Elementary eigenfunctions of an electron and the charges 9 and −7 at E = −2

An electron in ℝ³ has H = −½Δ − 9/r_A + 7/r_B in atomic units, with A and B fixed R apart. In ξ = (r_A+r_B)/R and η = (r_B−r_A)/R, some eigenfunctions are an exponential times a polynomial. At which distances does that happen for axial angular momentum 0 and energy −2? Which levels are these, and what bounds follow at other R?

Bounds are rounded outwards (lower ones down, upper ones up). Slacks come from the printed bounds.

Put p = R and ψ = f(ξ)g(η). Then 2r_Ar_B(H + 2) acts on fg as X + Y, where
X = −(ξ²−1)∂² − 2ξ∂ + p²(ξ²−1) − 2pξ and Y = −(1−η²)∂² + 2η∂ + p²(1−η²) − 16pη,
the last coefficients being R times the charges' sum 2 and difference 16. A solution needs Xf = αf and Yg = −αg. With s = ξ − 1, X acts as follows on the powers of s that multiply e^(−ps):
1 → 0.
So it keeps polynomials of degree 0. In w = −η − 1, −Y has the same form, and keeps those of degree 7:
1 → −14p − 14pw,
w → −2 + (−10p − 2)w − 12pw²,
w² → −8w + (−6p − 6)w² − 10pw³,
w³ → −18w² + (−2p − 12)w³ − 8pw⁴,
w⁴ → −32w³ + (2p − 20)w⁴ − 6pw⁵,
w⁵ → −50w⁴ + (6p − 30)w⁵ − 4pw⁶,
w⁶ → −72w⁵ + (10p − 42)w⁶ − 2pw⁷,
w⁷ → −98w⁶ + (14p − 56)w⁷.

The constant forces α = 0. The leading minors of minus the 8×8 tridiagonal matrix are
14p,
140p²,
840p³ − 504p²,
1680p⁴ − 16128p³ − 6048p²,
−3360p⁵ − 149184p⁴ − 181440p³ − 120960p²,
20160p⁶ + 290304p⁵ + 1451520p⁴ − 2903040p³ − 3628800p²,
−201600p⁷ − 1088640p⁶ + 40642560p⁵ + 142248960p⁴ − 50803200p³ − 152409600p²,
2822400p⁸ − 686859264p⁶ + 9246182400p⁴ − 8534937600p².
The last vanishes, for p ≠ 0, exactly when 25p⁶ − 6084p⁴ + 81900p² − 75600 = 0. That has 3 positive roots. The zeros of f on ξ > 1 and of g on |η| < 1 then say which level it is, by Sturm's theorem, and it is named after its united-atom limit.

p ≈ 0.9983, R₀ in [0.99827, 0.99828], α = 0: f ≈ e^(−pξ) has no node and g ≈ (η+10.64)(η+7.20)(η+4.83)(η+3.11)(η+1.91)(η+1.18)(η−0.82)e^(pη) has one node, so this is 2pσ.
p ≈ 3.639, R₀ in [3.6392, 3.6393], α = 0: f ≈ e^(−pξ) has no node and g ≈ (η+3.15)(η+2.25)(η+1.65)(η+1.26)(η+1.05)(η−0.72)(η−0.95)e^(pη) has 2 nodes, so this is 3dσ.
p ≈ 15.14, R₀ in [15.136, 15.137], α = 0: f ≈ e^(−pξ) has no node and g ≈ (η+1.35)(η+1.17)(η+1.06)(η+1.01)(η−0.82)(η−0.93)(η−0.99)e^(pη) has 3 nodes, so this is 4fσ.

By the virial theorem the product RE falls along a level as R grows. So (−2)R₀/R is a lower bound at every R < R₀, and an upper bound at every R > R₀. Here it is beside enclosures from long Laguerre and Legendre series with proved tails, the slack being its distance from their nearer end:
level | R | bound | enclosure | slack/(−E)
2pσ | 0.9 | E ≥ −2.219 | [−1.451, −1.450] | 53%
2pσ | 1.05 | E ≤ −1.901 | [−2.304, −2.303] | 17%
3dσ | 3.5 | E ≥ −2.080 | [−1.884, −1.883] | 10%
3dσ | 4 | E ≤ −1.819 | [−2.265, −2.264] | 20%
4fσ | 14 | E ≥ −2.163 | [−1.951, −1.950] | 11%
4fσ | 16 | E ≤ −1.892 | [−2.033, −2.032] | 6.9%